Li²⁺ in a spherical cavity with a Robin wall: local-energy bounds

In atomic units, H = −½∇² − 3/r acts in the 3D continuum region r < 4, with ∂ψ/∂r = 0.25ψ at r = 4. Bound E, the lowest level with ℓ = 3, from both sides. Levels are counted within that sector.

Bounds are rounded outwards (lower ones down, upper ones up). Gaps come from the printed numbers.

Put r = 4x and write the radial function as r³ f(x). On 0 < x < 1,
  Hf = [−x f″ − 8f′ − 24f]/(32x).
The boundary condition is f′(1) = −2f(1). If f > 0 inside, E lies between the extremes of the local energy e = Hf/f (Barta). For e to stay finite, f needs f′(0) = −3f(0) (the cusp).

For f = a₀ + a₁x + a₂x² that means 3a₀ + a₁ = 0 and 2a₀ + 3a₁ + 4a₂ = 0, so f = 4 − 12x + 7x². It has a zero between 0 and 1/2, since f(1/2) = −1/4, and gives no bound.

Degree 4 allows:
  f = 12 − 36x + 50x² − 34x³ + 9x⁴,
  f′ = −36 + 100x − 102x² + 36x³,
  f″ = 100 − 204x + 108x²,
  32x·Hf = −36x − 180x² + 420x³ − 216x⁴,
  e = (−9 − 45x + 105x² − 54x³)/(96 − 288x + 400x² − 272x³ + 72x⁴).
Expand both polynomials in x^j(1 − x)^(4 − j):
j | numerator | denominator | ratio
0 | −9 | 96 | −0.094
1 | −81 | 96 | −0.844
2 | −84 | 112 | −0.750
3 | −15 | 48 | −0.313
4 | −3 | 8 | −0.375
The denominators are positive, so f has no other zero and e is a weighted mean of the ratios. Rows 1 and 0, rounded outwards, prove −0.844 ≤ E ≤ −0.093. Subdivision sharpens that to −0.555 ≤ E ≤ −0.093, with e least near x = 0.59.

Degree 7 does better:
  f = 27 − 81x + 128x² − 136x³ + 104x⁴ − 56x⁵ + 19x⁶ − 3x⁷,
  f′ = −81 + 256x − 408x² + 416x³ − 280x⁴ + 114x⁵ − 21x⁶,
  f″ = 256 − 816x + 1248x² − 1120x³ + 570x⁴ − 126x⁵,
  32x·Hf = −360x + 1008x² − 1312x³ + 864x⁴ − 138x⁵ − 162x⁶ + 72x⁷,
  e = (−180 + 504x − 656x² + 432x³ − 69x⁴ − 81x⁵ + 36x⁶)/(432 − 1296x + 2048x² − 2176x³ + 1664x⁴ − 896x⁵ + 304x⁶ − 48x⁷).
Expand both polynomials in x^j(1 − x)^(7 − j):
j | numerator | denominator | ratio
0 | −180 | 432 | −0.4167
1 | −756 | 1728 | −0.4375
2 | −1412 | 3344 | −0.4222
3 | −1588 | 3744 | −0.4241
4 | −1121 | 2640 | −0.4246
5 | −476 | 1152 | −0.4132
6 | −121 | 288 | −0.4201
7 | −14 | 32 | −0.4375
Rows 1 and 5, rounded outwards, prove −0.4375 ≤ E ≤ −0.4131.

The next level in the sector is Δ ≈ 1.34 higher. Polynomials fitted to flatten e about a numerical solution's energy, checked exactly, give:
degree | lower | upper | gap/Δ | seconds
4 | −0.59 | −0.25 | 0.25 | 0.007
6 | −0.4304 | −0.4221 | 0.0062 | 0.01
8 | −0.42644 | −0.42631 | 9.7e-5 | 0.01
10 | −0.4263780 | −0.4263769 | 8.2e-7 | 0.02

At E ≈ −0.4264 the eigenfunction's series begins 1 − 3x + 4.76x² − 5.17x³ + 4.30x⁴ − 2.89x⁵, and f/27 begins 1 − 3x + 4.74x² − 5.04x³ + 3.85x⁴ − 2.07x⁵. The printed f of degree 7 has ⟨r⟩ ≈ 3.386, against 3.388 for the eigenfunction (both uncertified). Its bounds are 0.018 Δ apart, while its mean energy is only 6.2e-6 Δ above E (from unrounded values).

Local-energy bounds on the same level with ∂ψ/∂r = −σψ at r = 4:
σ | lower | upper
0 | −0.2813 | −0.2812
0.2 | −0.1901 | −0.1900
2 | 0.1483 | 0.1484
∞ (ψ = 0) | 0.3487 | 0.3488
The level crosses zero between σ = 0.2 and 2.